The equation of state of the Kondo lattice model on the square bilayer

Spin-½ electrons move on an infinite two-dimensional lattice with sites A and B in each cell. Each site i also has a localized spin ½, labelled i′. Each cell's bonds, with the far end's cell offset in brackets, are of two types:
  α: A–A(1,0), B–B(1,0), A–A(0,1), B–B(0,1), with t = 1
  β (between the layers): A–B, with t = 2
Each site has five bonds.

  H = −Σ_bonds t T_ij + Σ_sites J_K S_i·S_i′,

with T_ij = Σ_σ (c†_iσ c_jσ + h.c.), n_i = n_i↑ + n_i↓ and S_i the spin at i. Here J_K = 1. Let e(n) be the ground-state energy per site at n electrons per site. What do bounds on it prove about the chemical potential, the charge gap at n = 1 and phase separation?

Bounds are rounded outwards (lower ones down, upper ones up), and the lines' intercepts down. Percentages come from the printed numbers.

Lower bounds come from Anderson's argument. In a symmetry-averaged state equivalent terms have equal means, so one cell of H − μ Σ n_i has the same mean as any cluster operator h with the same total coefficient for each type of term. That mean is at least the lowest level of h over all particle numbers. All sites are equivalent. The coefficients are optimized on the sites A00 B00 A01, and then on A00 A01 B01 A02 A11, there with T_ij and S_i·S_j allowed on further pairs, in 7 s a point. Sites are named by position, so B10 is site B of cell (1,0). Upper bounds are from mean-field states or strips in matrix-product states of bond dimension up to 64. The gap between the two is given relative to the energy that the upper bound gains over uncorrelated sites, filled at random so as to minimize just the on-site terms.

At n = 1, with sites numbered from 1 as listed, the coefficients on three sites round to
  h = −4 T_13 − 2 T_12 + 2 S_1·S_1′.
With 0, 1, 2, … electrons the lowest levels are about 0.00, −5.28, −8.991, −8.991, −8.991, −5.28, 0.00. The proved minimum gives e ≥ −8.9914/2 ≥ −4.496.

The table's other lower bounds, including all those on 5 sites, come from separate certificates that are not shown. Unless stated otherwise, what follows uses the better lower bound in each row. Each certificate holds at every density, as a line of slope μ below e(n).
n | lower bound, 3 sites | lower bound, 5 sites | upper bound | uncorrelated sites | gap | the better bound's line
1/4 | −1.613 | −1.562 | −1.162 | −0.188 | 41% | −0.139 − 5.692n
1/2 | −3.088 | −2.653 | −1.833 | −0.375 | 56% | −1.627 − 2.053n
3/4 | −4.200 | −2.991 | −2.221 | −0.563 | 46% | −2.379 − 0.817n
1 | −4.496 | −3.092 | −2.378 | −0.750 | 44% | −3.092
5/4 | −4.200 | −2.991 | −2.221 | −0.563 | 46% | −4.013 + 0.817n
Exactly, e(0) = 0 and e(2) = 0.

Since e is convex, its slopes on either side of n lie between those of any chords to a lower and a higher density. The best chords give:
  n = 1/4: μ ≥ (−1.562 − 0)/0.25 ≥ −6.25 and μ ≤ (−2.221 + 1.562)/0.5 ≤ −1.31
  n = 1/2: μ ≥ (−2.653 − 0)/0.5 ≥ −5.31 and μ ≤ (−2.378 + 2.653)/0.5 ≤ 0.55
  n = 3/4: μ ≥ (−2.991 + 1.162)/0.5 ≥ −3.66 and μ ≤ (−2.221 + 2.991)/0.5 ≤ 1.54
  n = 1: μ ≥ (−3.092 + 1.833)/0.5 ≥ −2.52 and μ ≤ (0 + 3.092) ≤ 3.10
  n = 5/4: μ ≥ (−2.991 + 2.221)/0.5 ≥ −1.54 and μ ≤ (0 + 2.991)/0.75 ≤ 3.99
The charge gap at n = 1, the jump of the slope, is at most 3.10 + 2.52 = 5.62. Chords cannot show that it is positive.

If two densities coexist, e is linear between them. That rules out these pairs, and any that enclose them:
  0 and 3/4: mixed with weights 2/3 and 1/3, they have energy at least −0.997, but e(1/4) ≤ −1.162;
  3/4 and 2: mixed with weights 3/5 and 2/5, they have energy at least −1.795, but e(5/4) ≤ −2.221.

At a given μ the density minimizes e − μn. A line a + sn and a trial value Φ of e − μn then require a + (s − μ)n ≤ Φ.
  At μ = −4.5 the state with n = 1/4 reaches −0.037, so n ≤ (−0.037 + 2.379)/(−0.817 + 4.5) ≤ 0.64.
  At μ = −3 the state with n = 1/4 reaches −0.412, so n ≥ (−0.412 + 0.139)/(−5.692 + 3) ≥ 0.10 and n ≤ (−0.412 + 3.092)/(0 + 3) ≤ 0.90.
  At μ = −2 the state with n = 1/2 reaches −0.833, so n ≥ (−0.833 + 0.139)/(−5.692 + 2) ≥ 0.18 and n ≤ (−0.833 + 4.013)/(0.817 + 2) ≤ 1.13.
  At μ = −0.5 the state with n = 1 reaches −1.878, so n ≥ (−1.878 + 0.139)/(−5.692 + 0.5) ≥ 0.33 and n ≤ (−1.878 + 4.013)/(0.817 + 0.5) ≤ 1.63.